Rabi-coupled bosons on the chain of linked triangles at filling 1

Each site of the infinite chain of linked triangles (each triangle has a base AA and a tip B, and a link joins each base to the next) holds any number of bosons a and b, with n = n_a + n_b. An A site (2/3 of all) has 1 tip bond, 1 base bond and 1 link bond, and a B site has 2 tip bonds.
H = −Σ_tip K_ij − Σ_base K_ij − ½ Σ_link K_ij + Σ u_i, with K_ij = a_i†a_j + b_i†b_j + h.c. and u = 4n_a(n_a − 1) + 4n_b(n_b − 1) + 24n_a n_b − (1/3)(a†b + b†a).
Bound e, the lowest energy per site at mean density ⟨n⟩ = 1.

Bounds and percentage ranges are rounded outwards (lower ends down, upper ends up). Gaps and other percentages come from the printed numbers.

Anderson's bound writes H as a sum of overlapping cluster Hamiltonians h, each at least its lowest level. A chemical potential handles the density: replacing u by v = u − 4n shifts e by −4. Each h conserves N = Σ n, so small N can be diagonalized (levels at or near the minimum are rounded down, to certified floors). For the tail of large N, h is bounded by a sum of one-site floors, since ±K_ij ≤ n_i + n_j, and minimizing over the composition, with a†b + b†a ≤ n, gives u ≥ 4n² − (13/3)n.
A tip bond, from A to B, has h = −K₁₂ + 0.4v₁ + ½v₂. For N = 0…3 the lowest levels are 0, −2.973, −4.6199, −4.153. For whole n the floor is 1.6n² − (13/3)n ≥ n − 64/15 on A and 2n² − (31/6)n ≥ n − 13/3 on B, so h ≥ N − 8.6, which is at least −4.6 from N = 4 on.
A base bond has h = −K₁₂ + 0.4(v₁ + v₂). For N = 0…4 the lowest levels are 0, −2.733, −4.2625, −3.964, −2.306. For whole n the floor is 1.6n² − (13/3)n ≥ 3n − 124/15 on each end, so h ≥ 3N − 248/15, which is at least −1.5334 from N = 5 on.
A link bond has 1/2 times the h of a base bond.
So e ≥ 4 + 2/3 × (−4.6199) + 1/3 × (−4.2625) + 1/3 × (−2.1313) ≥ −1.212.

Trial states bound e from above. The best Gutzwiller product of one-site states that was found has probabilities P(0), P(1), … ≈ 0.103, 0.793, 0.102, 0.002, <0.001, … with |⟨a⟩| = 0.68 and |⟨b⟩| = 0.14 on A, and 0.088, 0.832, 0.079, 0.001, <0.001, … with |⟨a⟩| = 0.61 and |⟨b⟩| = 0.15 on B. From its unrounded amplitudes, on-site energy 0.6401 and hopping −1.0728 give e ≤ −0.432. Products of clusters of 2 sites, holding 1/2 of the tip bonds and 1/2 of the link bonds, give −0.495. A pair gas starts from n = 1 everywhere, each site in its lowest state, with energy −0.333. Exciting a bond to the normalized first-order correction to its two sites costs Δ = 416/41, with matrix element τ = 1.816, 1.816 and 0.9080 on tip, base and link bonds. Let ψ be the square root of a distribution that excites disjoint bonds with weight y² each, y = 0.16, 0.16 and 0.08. As ψ ≥ 0 and no off-diagonal element of H is positive, other hops can be dropped, and a bond that is excited with probability w adds at most w(Δ − 2τ/y). The monomer–dimer recursion gives w ≥ 0.02364, 0.02350 and 0.005773. With 2/3, 1/3 and 1/3 bonds per site that adds at most −0.320, so e ≤ −0.653. Matrix-product states of bond dimension 2, 4, 8 and 12 give −0.610, −0.768, −0.792 and −0.793.

In the table, a cluster's bonds first have equal weights within a class, each with its share of its ends. Then each u, n and bond gets its own weight. The chemical potential is optimized for every entry. Sectors up to the listed N (lower for a row's smaller clusters) are certified one by one, on symmetric states, which hold the lowest level by Perron–Frobenius. A star is all the bonds at one site. A star's rim is the bonds among its tips. An asterisk means that the tail's floor is reached, so a higher N could do better. Gaps from the reweighted bounds to −0.793 are relative to T = 1.05, the size of the hopping energy in the matrix-product state.
clusters | sites | N ≤ | states in the largest sector | e ≥ (equal) | e ≥ (reweighted) | gap | seconds
bonds | 2, 2, 2 | 18 | 1330 | −1.212 | −1.210 | 40% | 1
pairs of adjacent bonds of one class + base bonds + link bonds | 3, 2, 2 | 8 | 671 | −1.074 | −1.066 | 26% | 0.3
triangles + link bonds | 3, 2 | 8 | 671 | −0.980 | −0.980 | 18% | 0.2
stars | 4, 3 | 13 | 77520 | −0.911 | −0.863 | 6.7% | 50
stars with their rims | 4, 3 | 16 | 245157 | −0.892 | −0.838* | 4.3% | 200

For the stars with their rims, leaving the weights of n, of u or of the bonds unoptimized gives −0.876, −0.890 or −0.883. With all weights free, also making equivalent sites agree on every P(n) up to n = 4 gives −0.834. Thus −0.834 ≤ e ≤ −0.793, and the Gutzwiller bound is too high by 34% to 39% of T.

With the hopping scaled by s, using reweighted triangles + link bonds:
s | e ≥ | Gutzwiller e ≤
1/4 | −0.367 | −0.333
1/2 | −0.477 | −0.333
3/4 | −0.678 | −0.333
5/4 | −1.366 | −0.765
3/2 | −1.810 | −1.172
2 | −2.794 | −2.095
As e is concave in s, the true hopping energy at s = 1 is at least (−2.794 + 0.793)/1 = −2.001 and at most (−0.793 + 0.477)/0.5 = −0.632.